Is there a bond in the 1sσ state of LiH³⁺?

An electron in ℝ³ has H = −½Δ − 3/r_A − 1/r_B in atomic units, with A and B fixed R apart. In ξ = (r_A+r_B)/R and η = (r_B−r_A)/R, the level that becomes 1s in the united atom, 1sσ, has axial angular momentum m = 0, no node in ξ and no node in η. With its energy E(R), does W = E + 3/R have a well, or dip under its limit at infinite R?

Bounds are rounded outwards (lower ones down, upper ones up), with R²E rounded down and distances after "good to" up. The percentage and the limit on t come from the printed numbers, and are rounded down.

At large R, 1sσ becomes A's n = 1 parabolic state with n₁ = 0, n₂ = 0, at −9/2. There W ≈ −9/2 + 2/R (uncertified), which repels at long range through the charges 1 and 2 of the fragments.

With E = −2p²/R², 2r_Ar_B(H−E) is the sum of X = −∂(ξ²−1)∂ + p²(ξ²−1) − 4Rξ on ξ > 1 and Y = −∂(1−η²)∂ + p²(1−η²) − 2Rη on |η| < 1. X's lowest eigenvalue α and Y's lowest β grow with p and cancel at the level, so 1sσ lies above a trial energy exactly when α + β > 0 there. On Laguerre and Legendre series, X and Y are diagonal plus a sum of squares. Dropping the squares beyond a cut gives exact floors under α and β, and zeroing the coefficients beyond it gives ceilings. At R = 5, cuts at N Laguerre and L Legendre terms give:
N | L | W ≥ | W ≤ | above −9/2?
2 | 2 | −15.384 | −1.731 | undecided
2 | 4 | −9.823 | −3.297 | undecided
2 | 6 | −5.024 | −3.981 | undecided
2 | 8 | −4.147 | −4.093 | yes
2 | 10 | −4.102 | −4.099 | yes

By the virial theorem the product RE falls as R grows, with slope −⟨−½Δ⟩. So a floor under E at R keeps W ≥ −9/2 inwards as far as (RE + 3)/(−9/2). From R = 5:
E(5) ≥ −4.71, so RW ≥ 5×(−4.71) + 3 = −20.55, good to 4.57.
E(4.57) ≥ −4.72, so RW ≥ 4.57×(−4.72) + 3 = −18.5704, good to 4.13.
E(4.13) ≥ −4.75, so RW ≥ 4.13×(−4.75) + 3 = −16.6175, good to 3.7.
E(3.7) ≥ −4.78, so RW ≥ 3.7×(−4.78) + 3 = −14.686, good to 3.27.
E(3.27) ≥ −4.81, so RW ≥ 3.27×(−4.81) + 3 = −12.7287, good to 2.83.
E(2.83) ≥ −4.86, so RW ≥ 2.83×(−4.86) + 3 = −10.7538, good to 2.39.
E(2.39) ≥ −4.92, so RW ≥ 2.39×(−4.92) + 3 = −8.7588, good to 1.95.
E(1.95) ≥ −5.02, so RW ≥ 1.95×(−5.02) + 3 = −6.789, good to 1.51.
E(1.51) ≥ −5.17, so RW ≥ 1.51×(−5.17) + 3 = −4.8067, good to 1.07.
E(1.07) ≥ −5.46, so RW ≥ 1.07×(−5.46) + 3 = −2.8422, good to 0.64.
E(0.64) ≥ −6.06, so RW ≥ 0.64×(−6.06) + 3 = −0.8784, good to 0.2.
E(0.2) ≥ −7.4, so RW ≥ 0.2×(−7.4) + 3 = 1.52, which isn't negative.
These 12 steps (0.1 s) prove W ≥ −9/2 for all R ≤ 5. They exclude neither a well above −9/2 nor one beyond 5. The 2/R alone would allow steps of 2/(9/2) ≈ 0.444; the first is 0.43, and the shortest but the last 0.43.

As the lowest level of its symmetry, 1sσ also has a concave R²E, since in lengths scaled by R it is the minimum of expectation values that are linear in R. So its chords are floors, and 6 of them (with coefficients shown rounded) do the same work:
0 to 0.2: R²E from 0 to −0.296, so W ≥ 1.52/R ≥ 7.6000
0.2 to 0.5: R²E from −0.296 to −1.595, so W ≥ 0.57/R² − 1.33/R ≥ −0.3800
0.5 to 1: R²E from −1.595 to −5.53, so W ≥ 2.34/R² − 4.87/R ≥ −2.5339
1 to 2: R²E from −5.53 to −20.01, so W ≥ 8.95/R² − 11.48/R ≥ −3.6813
2 to 3: R²E from −20.01 to −43.51, so W ≥ 26.99/R² − 20.5/R ≥ −3.8927
3 to 5: R²E from −43.51 to −117.51, so W ≥ 67.49/R² − 34/R ≥ −4.2822

At R = 5, E ≤ −4.7000 lies at least 0.2 under −9/2, which is at least 33.3% of the repulsion 3/5. Multiplying both charges by t and dividing R by t multiplies E by t² and the repulsion by t³, so 1sσ would dip under its limit for t < 0.333.